A sum of squares for two coupled anharmonic coordinates

(a) A particle in two dimensions has H = −∇² + V with V = 9x⁴ + y⁴/4 − xy/2 (ħ²/2m = 1). E₀ is its lowest energy. Enclose E₀ between a sum of squares and a Gaussian.
(b) As in (a), with V = 9x⁴ + 2y⁴ − xy/2.

Bounds are rounded outwards (lower ones down, upper ones up). Gaps and percentages come from the rounded numbers as printed.

(a) For any real vector field W, H = ΣAᵢ†Aᵢ + U with Aᵢ = ∂ᵢ + Wᵢ and U = V + div W − |W|². So E₀ ≥ min U.

W = (x/2, y/2) has div W = 1 and |W|² = x²/4 + y²/4, so
  U = 9x⁴ + y⁴/4 − x²/4 − xy/2 − y²/4 + 1
    = 9(x² − y²/18 − 1/72)² + (2/9)(y² − 19/32)² + (xy − 1/4)² + 439/512
and E₀ ≥ 439/512 > 0.85.

W = (2x, y/2) has div W = 5/2 and |W|² = 4x² + y²/4, so
  U = 9x⁴ + y⁴/4 − 4x² − xy/2 − y²/4 + 5/2
    = 9(x² − y²/18 − 2/9)² + (2/9)(y² − 17/16)² + (xy − 1/4)² + 223/128
and E₀ ≥ 223/128 > 1.74.

W = (7x/3 − y/12, 2y/3 − x/12) has div W = 3 and |W|² = 785x²/144 − xy/2 + 65y²/144, so
  U = 9x⁴ + y⁴/4 − 785x²/144 − 65y²/144 + 3
    = 9(x² − y²/144 − 785/2592)² + (575/2304)(y² − 2029/2070)² + x²y²/8 + 38447/19872
and E₀ ≥ 38447/19872 > 1.93.

Upper bound. Let ψ² be Gaussian with covariance C = [[α, κ], [κ, β]] and mean 0, so that its kinetic energy is tr C⁻¹/4. Here ⟨V⟩ = 27α² + 3β²/4 − κ/2. With α = 1/6, β = 1/2 and κ = 0, E₀ ≤ (3/2 + 1/2) + (3/4 + 3/16) = 47/16 < 2.94.

So 1.93 ≤ E₀ ≤ 2.94, a gap of 35% of the zero-point energy (2.89). Numerically (uncertified) E₀ ≈ 2.870. On the same scale the lower bounds 0.85, 1.74 and 1.93 miss it by 70%, 39% and 33%, and the upper by 2.4%.

(b) W = (3x/2, 3y/2) has div W = 3 and |W|² = 9x²/4 + 9y²/4, so
  U = 9x⁴ + 2y⁴ − 9x²/4 − xy/2 − 9y²/4 + 3
    = 9(x² − y²/36 − 11/72)² + (287/144)(y² − 335/574)² + (1/2)(xy − 1/2)² + x²/2 + 570/287
and E₀ ≥ 570/287 > 1.98.

W = (2x, y) has div W = 3 and |W|² = 4x² + y², so
  U = 9x⁴ + 2y⁴ − 4x² − xy/2 − y² + 3
    = 9(x² − y²/18 − 2/9)² + (71/36)(y² − 22/71)² + (xy − 1/4)² + 2617/1136
and E₀ ≥ 2617/1136 > 2.30.

W = (2x − y/12, 4y/3 − x/12) has div W = 10/3 and |W|² = 577x²/144 − 5xy/9 + 257y²/144, so
  U = 9x⁴ + 2y⁴ − 577x²/144 + xy/18 − 257y²/144 + 10/3
    = 9(x² − y²/18 − 577/2592)² + (71/36)(y² − 5203/10224)² + (xy + 1/36)² + 32387/13632
and E₀ ≥ 32387/13632 > 2.37.

Upper bound. Here ⟨V⟩ = 27α² + 6β² − κ/2. With α = 1/6, β = 1/3 and κ = 0, E₀ ≤ (3/2 + 3/4) + (3/4 + 2/3) = 11/3 < 3.67.

So 2.37 ≤ E₀ ≤ 3.67, a gap of 37% of the zero-point energy (3.55). Numerically (uncertified) E₀ ≈ 3.540. On the same scale the lower bounds 1.98, 2.30 and 2.37 miss it by 44%, 35% and 33%, and the upper by 3.7%.